Moment hierarchy for a compass-type model on the J₁–J₂ square lattice, K = (1, 1)

Spins 1/2 with Pauli matrices σ = (X, Y, Z) sit on the infinite J₁–J₂ square lattice. Its 2D cell has one site (A), and A(1,0) is A shifted by (1,0) cells. Each cell's four bonds form two symmetry classes:
class 1, K₁ = 1: x-bond A–A(1,0); y-bond A–A(0,1) (first neighbours, making a connected net)
class 2, K₂ = 1: z-bonds A–A(1,1), A–A(1,−1) (second neighbours, making separate nets)
H = Σ K σᵞᵢσᵞⱼ counts each bond once. Here γ is the bond's own axis. Bound the ground-state energy per site, e.

Bounds and proved ranges are rounded outwards (lower ends down, upper ends up). Gaps and percentages come from the printed numbers.

Let k₁, k₂ be the means of ⟨σᵞσᵞ⟩ over each class. Then e = 2k₁ + 2k₂. A symmetry that permutes the bonds' axes permutes X, Y and Z with them, by a rotation that includes time reversal if the permutation is odd. Squares give a first bound. Products are symmetrized, so that anticommuting strings cancel, and a string outside H is bounded by ±1.
Call A site 0 and A(1,0), A(−1,0), A(0,1), A(0,−1), A(1,1), A(1,−1), A(−1,1), A(−1,−1) sites 1 to 8, with T₁ = X₀X₁+X₀X₂+Y₀Y₃+Y₀Y₄ and T₂ = Z₀Z₅+Z₀Z₆+Z₀Z₇+Z₀Z₈. For V = 4.9 + T₁ + T₂,
  0 ≤ V² = 24.01 + 9.8 T₁ + 9.8 T₂ + T₁² + 2T₁T₂ + T₂².
On average T₁ = 4k₁, T₂ = 4k₂, T₁² ≤ 8, T₁T₂ = 0 and T₂² ≤ 16, so 39.2 k₁ + 39.2 k₂ ≥ −48.01.
Multiplying by 5/98 gives e ≥ −2.4495.

Any state bounds e from above. These repeat a unit along the given cell vectors, perhaps with commuting or disjoint gates on top, so that interval arithmetic can evaluate them on the infinite lattice.
optimized unit | repeated by | e ≤
two unentangled spins | (1,0) (0,2) | −2 + 10⁻⁶
two spins with 8 commuting gates exp(−iθSᶻSᶻ), one a bond, in local axes | (1,0) (0,2) | −2.1225
one 16-site cluster | (4,0) (0,4) | −2.0946
one 16-site cluster joined by three 4-site gates | (4,0) (0,4) | −2.1257

The matrix ⟨P†Q⟩ over any list of operators is positive semidefinite in every state. A ground state averaged over symmetries keeps its energy, so entries can be equated under translations and 8 point operations, and many vanish or coincide by spin symmetries and time reversal. Optimizing over the remaining entries, or moments, is a semidefinite program, whose dual certificate is verified in interval arithmetic. The list is centred on A, with 1 included, and reach is the sum of an operator's sites' distances from the centre, in bonds. For example, with A, A(1,0), A(0,1), A(1,1) as sites 0 to 3, the matrix's real part includes
P \ Q | X₀ | X₁ | iY₀Z₃ | iZ₀Y₂
X₀ | 1 | k₁ | −k₂ | k₁
X₁ | k₁ | 1 | 0 | 0
iY₀Z₃ | −k₂ | 0 | 1 | 0
iZ₀Y₂ | k₁ | 0 | 0 | 1

rung | operators added (how many) | moments | e ≥ | relative gap to −2.1257 | uncertified k₁, k₂ | seconds
1 | X, Y, Z to reach 1 (27); H's own bond strings to reach 1 (8) | 8 | −2.4495 | 15% | −0.41, −0.82 | <0.1
2 | X, Y, Z to reach 3 (147); H's own bond strings to reach 4 (72) | 118 | −2.4495 | 15% | −0.41, −0.82 | <0.1
3 | other Pauli strings on bonds to reach 2 (160) | 205 | −2.1554 | 1.4% | −0.17, −0.91 | 0.2
4 | products of spins two steps apart to reach 2 (288) | 754 | −2.1470 | 1.0% | −0.15, −0.92 | 0.7
5 | three-spin products to reach 2 (756) | 1319 | −2.1360 | 0.48% | −0.15, −0.92 | 3
6 | X, Y, Z to reach 4 (243); H's own bond strings to reach 8 (272); other Pauli strings on bonds to reach 6 (1248); products of spins two steps apart to reach 3 (648) | 6580 | −2.1307 | 0.24% | −0.14, −0.93 | 94
Three-spin products live on connected triples.

Starting from rung 5's −2.1360, each group of operators is either dropped or extended by one shell, and the extensions' gains were used to choose rung 6:
operators | e ≥ if dropped | next reach (how many) | moments | e ≥ if extended
X, Y, Z | −2.1364 | 4 (243) | 2269 | −2.1355
H's own bond strings | −2.1390 | 5 (128) | 1542 | −2.1337
other Pauli strings on bonds | −2.1366 | 3 (416) | 1650 | −2.1341
products of spins two steps apart | −2.1407 | 3 (648) | 2031 | −2.1340
three-spin products | −2.1470 | not run | – | –
Dropping three-spin products costs most, 0.011 or 107% of that rung's gap. Of the extensions that were run, that of H's own bond strings gains most, 0.0023 or 22% of that rung's gap. Adding other Pauli strings on bonds gained 0.2941 at first, but only 0.0006 of that is lost by dropping them now.

Rung 6 raises the −2.4495 worked out above to −2.1307, with a separate certificate that isn't printed. So −2.1307 ≤ e ≤ −2.1257, which is 0.1257 to 0.1307 below the unentangled state's −2. Diagonalizing 16 sites with periods (4,0) (0,4) gives an uncertified −2.1298. Minimizing and maximizing a mean under rung 5 and e ≤ −2.1257 bounds it too.
symmetry-averaged mean | rung 6, uncertified | best trial state | proved range
k₁ | −0.137 | −0.126 | −0.193 to −0.103
k₂ | −0.928 | −0.936 | −0.960 to −0.870

At other values of K₂, rung 5 and a state with commuting gates, its repeating unit and angles chosen afresh for each row, give these bounds, beside the rung's uncertified means:
K₂ | e ≥ | e ≤ | relative gap | k₁ | k₂
0.25 | −1.2297 | −1.1360 | 8.2% | −0.59 | −0.10
0.5 | −1.3427 | −1.2311 | 9.1% | −0.44 | −0.46
0.75 | −1.6926 | −1.6609 | 1.9% | −0.22 | −0.84
1.25 | −2.6057 | −2.5987 | 0.27% | −0.11 | −0.95
1.5 | −3.0866 | −3.0826 | 0.13% | −0.09 | −0.97
2 | −4.0640 | −4.0621 | 0.047% | −0.07 | −0.98